Is there a bond in the 5fσ state of FH⁹⁺?

An electron in ℝ³ has H = −½Δ − 9/r_A − 1/r_B in atomic units, with A and B fixed R apart. In ξ = (r_A+r_B)/R and η = (r_B−r_A)/R, the level that becomes 5f in the united atom, 5fσ, has axial angular momentum m = 0, one node in ξ and 3 nodes in η. With its energy E(R), does W = E + 9/R have a well, or dip under its limit at infinite R?

Bounds are rounded outwards (lower ones down, upper ones up), with distances after "good to" rounded up. The percentage and the limit on t come from the printed numbers, and are rounded down.

2sσ, 3pσ, 4dσ and 5fσ never cross, so at large R they end at −81/8 (n = 2 on A), −9/2 (n = 3 on A), −81/32 (n = 4 on A) and −81/50 (n = 5 on A), 5fσ with parabolic numbers n₁ = 1, n₂ = 3. There W ≈ −81/50 + 8/R − 5/(3R²) (uncertified), which repels at long range through the charges 1 and 8 of the fragments.

With E = −2p²/R², 2r_Ar_B(H−E) is the sum of X = −∂(ξ²−1)∂ + p²(ξ²−1) − 10Rξ on ξ > 1 and Y = −∂(1−η²)∂ + p²(1−η²) − 8Rη on |η| < 1. X's second eigenvalue α and Y's fourth β grow with p and cancel at the level, so 5fσ lies above a trial energy exactly when α + β > 0 there. On Laguerre and Legendre series, X and Y are diagonal plus a sum of squares. Dropping the squares beyond a cut gives exact floors under α and β, and zeroing the coefficients beyond it gives ceilings. At R = 50, cuts at N Laguerre and L Legendre terms give:
N | L | W ≥ | W ≤ | above −81/50?
3 | 21 | −3.381 | −1.177 | undecided
3 | 24 | −1.951 | −1.332 | undecided
3 | 27 | −1.562 | −1.421 | yes
3 | 30 | −1.480 | −1.454 | yes
3 | 33 | −1.463 | −1.460 | yes
3 | 36 | −1.461 | −1.460 | yes

By the virial theorem the product RE falls as R grows, with slope −⟨−½Δ⟩. So a floor under E at R keeps W ≥ −81/50 inwards as far as (RE + 9)/(−81/50). From R = 50:
E(50) ≥ −1.65, so RW ≥ 50×(−1.65) + 9 = −73.5, good to 45.4.
E(45.4) ≥ −1.65, so RW ≥ 45.4×(−1.65) + 9 = −65.91, good to 40.7.
E(40.7) ≥ −1.65, so RW ≥ 40.7×(−1.65) + 9 = −58.155, good to 35.9.
E(35.9) ≥ −1.65, so RW ≥ 35.9×(−1.65) + 9 = −50.235, good to 31.1.
E(31.1) ≥ −1.66, so RW ≥ 31.1×(−1.66) + 9 = −42.626, good to 26.4.
E(26.4) ≥ −1.67, so RW ≥ 26.4×(−1.67) + 9 = −35.088, good to 21.7.
E(21.7) ≥ −1.67, so RW ≥ 21.7×(−1.67) + 9 = −27.239, good to 16.9.
E(16.9) ≥ −1.69, so RW ≥ 16.9×(−1.69) + 9 = −19.561, good to 12.1.
E(12.1) ≥ −1.72, so RW ≥ 12.1×(−1.72) + 9 = −11.812, good to 7.3.
E(7.3) ≥ −1.79, so RW ≥ 7.3×(−1.79) + 9 = −4.067, good to 2.6.
E(2.6) ≥ −2.12, so RW ≥ 2.6×(−2.12) + 9 = 3.488, which isn't negative.
These 11 steps (0.2 s) prove W ≥ −81/50 for all R ≤ 50. They exclude neither a well above −81/50 nor one beyond 50. The 8/R alone would allow steps of 8/(81/50) ≈ 4.94; the first is 4.6, and the shortest but the last 4.6.

At R = 50, E ≤ −1.6406 lies at least 0.0206 under −81/50, which is at least 11.4% of the repulsion 9/50. Multiplying both charges by t and dividing R by t multiplies E by t² and the repulsion by t³, so 5fσ would dip under its limit for t < 0.114.